Order of two Bloch levels at Γ in a tetragonal lattice with space group P4̄n2

A particle in the infinite continuum has H = −∇² + V, with

V = −0.4 C₁ − 0.4 C₂ + 0.5 C₃ − 0.5 C₄
C₁ = cos x cos z + cos y cos z
C₂ = cos x sin z − cos y sin z
C₃ = cos x cos y
C₄ = sin x sin y sin z

The coordinates are the phases bᵢ·r of the cell's reciprocal basis, so ∇² = ∂x² + ∂y² + 0.75∂z², with energies in units of ħ²b₁²/2m. Reciprocal vectors G = (h, j, l) have integer entries, and |G|² = h² + j² + 0.75l².

At Bloch vector k = (0, 0, 0), sector A is even under (x, y, z) → (−y, x, −z), and odd under (−x + π, y + π, z + π). Sector B is even under (−y + π, −x + π, −z + π), and odd under (−x + π, y + π, z + π). Bound their lowest levels, E_A and E_B, and Δ = E_B − E_A.

Bounds are rounded outwards (lower ones down, upper ones up), and each term in a sum's upper bound is rounded up. Percentages, and bounds on Δ for this V, come from the printed numbers.

Term by term V ≥ −(0.4×2 + 0.4×2 + 0.5×1 + 0.5×1) = −2.6, and subdividing the cell proves V ≥ v = −1.31.

Sector A has symmetrized waves of kinetic energy 0.75, 1, 2.75, …, of which six are needed.

function | kinetic energy t | mean square
f₁ = cos z | 0.75 | 1/2
f₂ = cos x + cos y | 1 | 1
f₃ = cos x cos y cos z | 2.75 | 1/8
f₄ = cos x cos 2z + cos y cos 2z | 4 | 1/2
f₅ = cos x sin 2z − cos y sin 2z | 4 | 1/2
f₆ = sin x sin y sin 2z | 5 | 1/8

C₁f₁ = (1/2) f₂ + (1/2) f₄
C₂f₁ = (1/2) f₅
C₃f₁ = f₃
C₄f₁ = (1/2) f₆
Vf₁ = −0.2 f₂ + 0.5 f₃ − 0.2 f₄ − 0.2 f₅ − 0.25 f₆

So f₁ has energy θ = 0.75, and squared couplings (after normalization) w₂ = 0.2²×2 = 0.08, w₃ = 0.5²/4 = 0.0625, w₄ = 0.2² = 0.04, w₅ = 0.2² = 0.04 and w₆ = 0.25²/4 = 0.015625. W = V − v is nonnegative with mean 1.31 in f₁, so Cauchy–Schwarz gives W ≥ |Wf₁⟩⟨Wf₁|/⟨f₁, Wf₁⟩ (Aronszajn). This rank-one term lifts the lowest level of −∇² + v from −0.56 to at least E, for any E between that and the next level, −0.31, at which Σ w/(t + v − E) ≤ 1.31²/(E + 0.56) − 1.31. At E = −0.33 the left side is 0.08/0.02 + 0.0625/1.77 + 0.08/3.02 + 0.015625/4.02 ≤ 4.000 + 0.036 + 0.027 + 0.004 = 4.067 and the right is at least 6.151, so E_A ≥ −0.33. V averages 0.25 in f₂, so f₁ + u f₂ has energy (0.75 − 0.8 u + 2.5 u²)/(1 + 2 u²), and u = 0.32 gives E_A ≤ 0.63.

Sector B starts at t = 0.75, 1, 2, …, of which seven are needed.

function | t | mean square
g₁ = sin z | 0.75 | 1/2
g₂ = cos x − cos y | 1 | 1
g₃ = sin x sin y | 2 | 1/4
g₄ = cos x cos y sin z | 2.75 | 1/8
g₅ = cos x cos 2z − cos y cos 2z | 4 | 1/2
g₆ = cos x sin 2z + cos y sin 2z | 4 | 1/2
g₇ = sin x sin y cos 2z | 5 | 1/8

C₁g₁ = (1/2) g₆
C₂g₁ = (1/2) g₂ − (1/2) g₅
C₃g₁ = g₄
C₄g₁ = (1/2) g₃ − (1/2) g₇
Vg₁ = −0.2 g₂ − 0.25 g₃ + 0.5 g₄ + 0.2 g₅ − 0.2 g₆ + 0.25 g₇

Here θ = 0.75, and w₂ = 0.2²×2 = 0.08, w₃ = 0.25²/2 = 0.03125, w₄ = 0.5²/4 = 0.0625, w₅ = 0.2² = 0.04, w₆ = 0.2² = 0.04 and w₇ = 0.25²/4 = 0.015625. Now W has mean 1.31, and E = −0.33 lies between −0.56 and −0.31. The sum is 0.08/0.02 + 0.03125/1.02 + 0.0625/1.77 + 0.08/3.02 + 0.015625/4.02 ≤ 4.000 + 0.031 + 0.036 + 0.027 + 0.004 = 4.098, against 1.31²/0.23 − 1.31 ≥ 6.151, so E_B ≥ −0.33. V averages −0.25 in g₂, so g₁ + u g₂ has energy (0.75 − 0.8 u + 1.5 u²)/(1 + 2 u²), and u = 0.71 gives E_B ≤ 0.47.

So far −0.96 ≤ Δ ≤ 0.8, which leaves the order open. Now let P project on a sector's n functions of least kinetic energy, listed above or not. Ritz's upper bound ignores the rest. Schur's lower bound keeps the couplings to them, but lowers V to −1.31 among them. Aronszajn's lowers W = V + 1.31 ≥ 0 to WP(PWP)⁻¹PW, and also bounds the second level, which Temple's inequality needs.

sector | n | Ritz (upper) | Schur | Aronszajn | Temple | (upper − best lower)/splitting | time
A | 1 | 0.75 | −0.39 | −0.33 | no bound | 493% | 5 ms
A | 3 | 0.617 | 0.574 | 0.575 | 0.464 | 19% | 6 ms
A | 7 | 0.5936 | 0.5867 | 0.5868 | 0.5608 | 3.1% | 4 ms
A | 16 | 0.588690 | 0.588637 | 0.588638 | 0.588001 | 0.024% | 5 ms
A | 36 | 0.58864441 | 0.58864424 | 0.58864425 | 0.58864092 | 7.3×10⁻⁵% | 8 ms
B | 1 | 0.75 | −0.39 | −0.33 | no bound | 493% | 4 ms
B | 3 | 0.46 | 0.30 | 0.32 | 0.00 | 64% | 5 ms
B | 8 | 0.380 | 0.366 | 0.366 | 0.302 | 6.4% | 5 ms
B | 18 | 0.36947 | 0.36936 | 0.36936 | 0.36794 | 0.050% | 5 ms
B | 40 | 0.36937318 | 0.36937283 | 0.36937283 | 0.36936407 | 0.00016% | 7 ms

Hence −0.21927158 ≤ Δ ≤ −0.21927107, and B is lower. Among all the levels at this k (uncertified), E_A is band 3 and E_B is band 2.

First-order perturbation theory gives Δ = 0, missing the splitting. Second order gives 0.75 − 0.08/0.25 − 0.0625/2 − 0.08/3.25 − 0.015625/4.25 ≈ 0.37046 for A, which is provably too low, by about 99.5% of |Δ|. For B it gives 0.75 − 0.08/0.25 − 0.03125/1.25 − 0.0625/2 − 0.08/3.25 − 0.015625/4.25 ≈ 0.34546, which is provably too low, by about 11% of |Δ|.

By Hellmann–Feynman, ⟨C⟩ is a level's slope in that term's amplitude. Every term has mean 0 in f₁ and g₁. The means in the converged states are uncertified, and the last column is proved.

term | mean in state A | in state B | Δ without the term
C₁ | 0.51 | 0.03 | [−0.325, −0.324]
C₂ | 0.07 | 0.91 | [0.0812, 0.0813]
C₃ | 0.01 | −0.37 | [−0.0149, −0.0148]
C₄ | 0.01 | 0.05 | [−0.211, −0.210]

Removing C₂ reverses the order.